From D towards DQG, one inequality at a time: HNNHNH with N1–H1 and N3–H3 at 2 Å, (8e, 8o)

The model geometry is planar C2v, with these bond lengths in Å: N1–N2, N2–N3 1.27; N1–H1, N3–H3 1.02; N2–H2 1.02. Angles: N3–N2–N1 136°, H1–N1–N2 107°. Dihedral: N3–N2–N1–H1 0°. From there N1–H1 and N3–H3 are set to 2 Å, the pieces moving rigidly. H is the Coulomb Hamiltonian of 8 electrons in the 8 natural orbitals of a ¹A₁ CASSCF/cc-pVDZ solution, with 8 inner orbitals (4 a₁, 1 b₁, 3 b₂) kept full. This finite model is defined by its integrals in double precision, and its lower bounds say nothing about the continuum.

Orbitals (C2v labels; main atomic weights):
1 (a₁): σ(N2–H2); N2 2p 51%, H2 1s 32%
2 (a₂): nonbonding π; N1/N3 2p 99%
3 (a₁): σ(N1–H1, N3–H3); H1/H3 1s 62%, N1/N3 2p 35%
4 (b₂): σ(N1–H1, N3–H3); N1/N3 2p 66%, H1/H3 1s 32%
5 (a₁): σ*(N1–H1, N3–H3); N1/N3 2p 59%, H1/H3 1s 36%
6 (b₂): σ*(N1–H1, N3–H3); H1/H3 1s 67%, N1/N3 2p 31%
7 (b₁): π*(N–N); N1/N3 2p 67%, N2 2p 31%
8 (a₁): σ*(N2–H2); H2 1s 57%, N2 2p 25%

The determinant Φ with occupations |22220000⟩ lies at −164.6078 hartree. E is H's lowest singlet eigenvalue, in millihartree (mEh) from there, and −E will be called the correlation energy. Starting from the D lower bound, how much does each short violated inequality of type Q or G buy?

Energy bounds are rounded outwards (lower ones down, upper ones up). The gaps and percentages that follow come from the printed numbers.

⟨H⟩ is linear in the one- and two-electron density matrices (the moments), so its minimum under conditions that every state obeys is a lower bound, here certified in interval arithmetic. The minimizing moments are called the optimum. With annihilators a, occupations n = a†a and their total N, ⟨B†B⟩ ≥ 0 for any linear combination B of monomials aa (D), a†a† (Q) or a†a (G). The moments are spin-invariant, and obey the sum rules ⟨X(N − 8)⟩ = ⟨XS_z⟩ = 0 for X = 1 or a†a.

Full CI (480 ¹A₁ functions) gives a state Ψ with the leading weights |22220000⟩ 0.624, |22111100⟩ 0.118, |22202000⟩ 0.057, |20220020⟩ 0.048, |22020200⟩ 0.032, |22002200⟩ 0.020 and occupations 1.982, 1.813, 1.707, 1.625, 0.369, 0.301, 0.186, 0.017. Ψ proves E ≤ −258.0 and is numerically exact, so a lower bound's gap to that is its own slack. D gives E ≥ −3769.7, a gap of 1361% of the correlation energy, and DQG gives E ≥ −282.5 (9.5%, in 0.1 s). Each step below finds a few monomials that expose a violation in the last optimum, imposes the condition on all their combinations (a small block of its matrix), and minimizes again. Progress is given as a share of the way from D to DQG. Moments are uncertified, and those of the D optimum include the occupations 3.907, 0.000, 3.146, 0.016, 0.847, 0.009, 0.000, 0.076.

Step 1. The optimum violates G on orbitals 1 [σ(N2–H2)] and 3 [σ(N1–H1, N3–H3)]. For B = a†₁↑a₃↓, B†B = (1−n₁↑)n₃↓ = n₃↓ − n₁↑n₃↓ has the mean 0.007 in Ψ, but −4.588 in that optimum. Then E ≥ −3367.7, up by 402.0, and 12% of the way.

Step 2. The optimum violates G on orbitals 1 [σ(N2–H2)] and 4 [σ(N1–H1, N3–H3)]. For B = a†₁↑a₄↓, B†B = (1−n₁↑)n₄↓ = n₄↓ − n₁↑n₄↓ has the mean 0.007 in Ψ, but −3.253 in that optimum. Then E ≥ −3092.3, up by 275.4, and 19% of the way.

Step 3. The optimum violates G on orbitals 1 [σ(N2–H2)] and 6 [σ*(N1–H1, N3–H3)]. For B = a†₁↑a₆↓, B†B = (1−n₁↑)n₆↓ = n₆↓ − n₁↑n₆↓ has the mean 0.001 in Ψ, but −2.052 in that optimum. Then E ≥ −3067.0, up by 25.3, and 20% of the way.

Step 4. The optimum violates G on orbitals 1 [σ(N2–H2)], 4 [σ(N1–H1, N3–H3)] and 5 [σ*(N1–H1, N3–H3)]. Take B₁ = a†₄↓a₅↓ and B₂ = a†₁↑a₄↑.
rounded mean of | Ψ | after step 3
B₁†B₁ = (1−n₄↓)n₅↓ = n₅↓ − n₄↓n₅↓ | 0.124 | −0.043
B₂†B₂ = (1−n₁↑)n₄↑ = n₄↑ − n₁↑n₄↑ | 0.007 | −0.426
B₁†B₂ = a†₅↓a₄↓a†₁↑a₄↑ = a†₁↑a†₅↓a₄↓a₄↑ | −0.001 | −1.763
The last column's −0.426 for B₂ is already impossible, and the cross term makes it worse. For B = B₁ + B₂, ⟨B†B⟩ = −0.043 − 0.426 − 2×1.763 = −3.995, against 0.129 in Ψ. Then E ≥ −2928.9, up by 138.1, and 24% of the way.

Step 5. The optimum violates G on orbitals 1 [σ(N2–H2)] and 5 [σ*(N1–H1, N3–H3)]. For B = a†₁↑a₅↓, B†B = (1−n₁↑)n₅↓ = n₅↓ − n₁↑n₅↓ has the mean 0.002 in Ψ, but −1.457 in that optimum. Then E ≥ −2804.8, up by 124.1, and 28% of the way.

Step 6. The optimum violates G on orbitals 1 [σ(N2–H2)], 4 [σ(N1–H1, N3–H3)] and 6 [σ*(N1–H1, N3–H3)]. Take B₁ = a†₁↑a₄↓ and B₂ = a†₁↑a₆↓.
rounded mean of | Ψ | after step 5
B₁†B₁ = (1−n₁↑)n₄↓ = n₄↓ − n₁↑n₄↓ | 0.007 | 0.000
B₂†B₂ = (1−n₁↑)n₆↓ = n₆↓ − n₁↑n₆↓ | 0.001 | 0.000
B₁†B₂ = (1 − n₁↑)a†₄↓a₆↓ | 0.000 | 1.034
In the last column B₁ has a mean square of about zero, which by Cauchy–Schwarz leaves no room for such a cross term. For B = B₁ − B₂, ⟨B†B⟩ = 0.000 + 0.000 − 2×1.034 = −2.068, against 0.008 in Ψ. Then E ≥ −2708.1, up by 96.7, and 30% of the way.

Step 7. The optimum violates G on orbitals 1 [σ(N2–H2)] and 3, 4 [σ(N1–H1, N3–H3)]. Take B₁ = a†₁↑a₄↑ and B₂ = a†₃↑a₄↑.
rounded mean of | Ψ | after step 6
B₁†B₁ = (1−n₁↑)n₄↑ = n₄↑ − n₁↑n₄↑ | 0.007 | 0.000
B₂†B₂ = (1−n₃↑)n₄↑ = n₄↑ − n₃↑n₄↑ | 0.118 | −0.453
B₁†B₂ = −n₄↑a†₃↑a₁↑ | 0.000 | −1.384
The last column's −0.453 for B₂ is already impossible, and the cross term makes it worse. For B = B₁ + B₂, ⟨B†B⟩ = 0.000 − 0.453 − 2×1.384 = −3.221, against 0.125 in Ψ. Then E ≥ −2534.7, up by 173.4, and 35% of the way.

Step 8. The optimum violates G on orbitals 1 [σ(N2–H2)] and 2 [nonbonding π]. For B = a†₁↑a₂↓, B†B = (1−n₁↑)n₂↓ = n₂↓ − n₁↑n₂↓ has the mean 0.008 in Ψ, but −1.183 in that optimum. Then E ≥ −2513.5, up by 21.2, and 36% of the way.

Step 9. The optimum violates G on orbitals 4 [σ(N1–H1, N3–H3)] and 5, 6 [σ*(N1–H1, N3–H3)]. Take B₁ = a†₄↑a₅↑ and B₂ = a†₆↑a₅↑.
rounded mean of | Ψ | after step 8
B₁†B₁ = (1−n₄↑)n₅↑ = n₅↑ − n₄↑n₅↑ | 0.124 | 0.001
B₂†B₂ = n₅↑(1−n₆↑) = n₅↑ − n₅↑n₆↑ | 0.156 | −0.328
B₁†B₂ = −n₅↑a†₆↑a₄↑ | −0.007 | −1.125
The last column's −0.328 for B₂ is already impossible, and the cross term makes it worse. For B = B₁ + B₂, ⟨B†B⟩ = 0.001 − 0.328 − 2×1.125 = −2.577, against 0.266 in Ψ. Then E ≥ −2406.7, up by 106.8, and 39% of the way.

Step 10. The optimum violates G on orbitals 1 [σ(N2–H2)], 3 [σ(N1–H1, N3–H3)] and 5 [σ*(N1–H1, N3–H3)]. Take B₁ = a†₁↑a₅↓ and B₂ = a†₁↑a₃↓.
rounded mean of | Ψ | after step 9
B₁†B₁ = (1−n₁↑)n₅↓ = n₅↓ − n₁↑n₅↓ | 0.002 | 0.000
B₂†B₂ = (1−n₁↑)n₃↓ = n₃↓ − n₁↑n₃↓ | 0.007 | 0.000
B₁†B₂ = (1 − n₁↑)a†₅↓a₃↓ | 0.000 | 0.720
In the last column B₁ has a mean square of about zero, which by Cauchy–Schwarz leaves no room for such a cross term. For B = B₁ − B₂, ⟨B†B⟩ = 0.000 + 0.000 − 2×0.720 = −1.440, against 0.009 in Ψ. Then E ≥ −2307.1, up by 99.6, and 42% of the way.

Some later steps, taken in the same way:
step | type | the block's lowest eigenvalue | E ≥ | of the way | gap over −E
15 | Q | −0.51 | −2241.2 | 44% | 769%
20 | Q | −0.56 | −2098.3 | 48% | 713%
30 | G | −0.34 | −1949.3 | 52% | 656%
40 | G | −0.27 | −1849.2 | 55% | 617%

At step 10, withdrawing the block of step 1, 2, 3, 4, 5, 6, 7, 8, 9 or 10 would cost under 0.1, under 0.1, under 0.1, 36.3, under 0.1, 84.5, 133.7, 123.0, 76.2 or 99.6 mEh. After step 40, the whole matrices still have an eigenvalue of −0.80 in Q and −3.2 in G.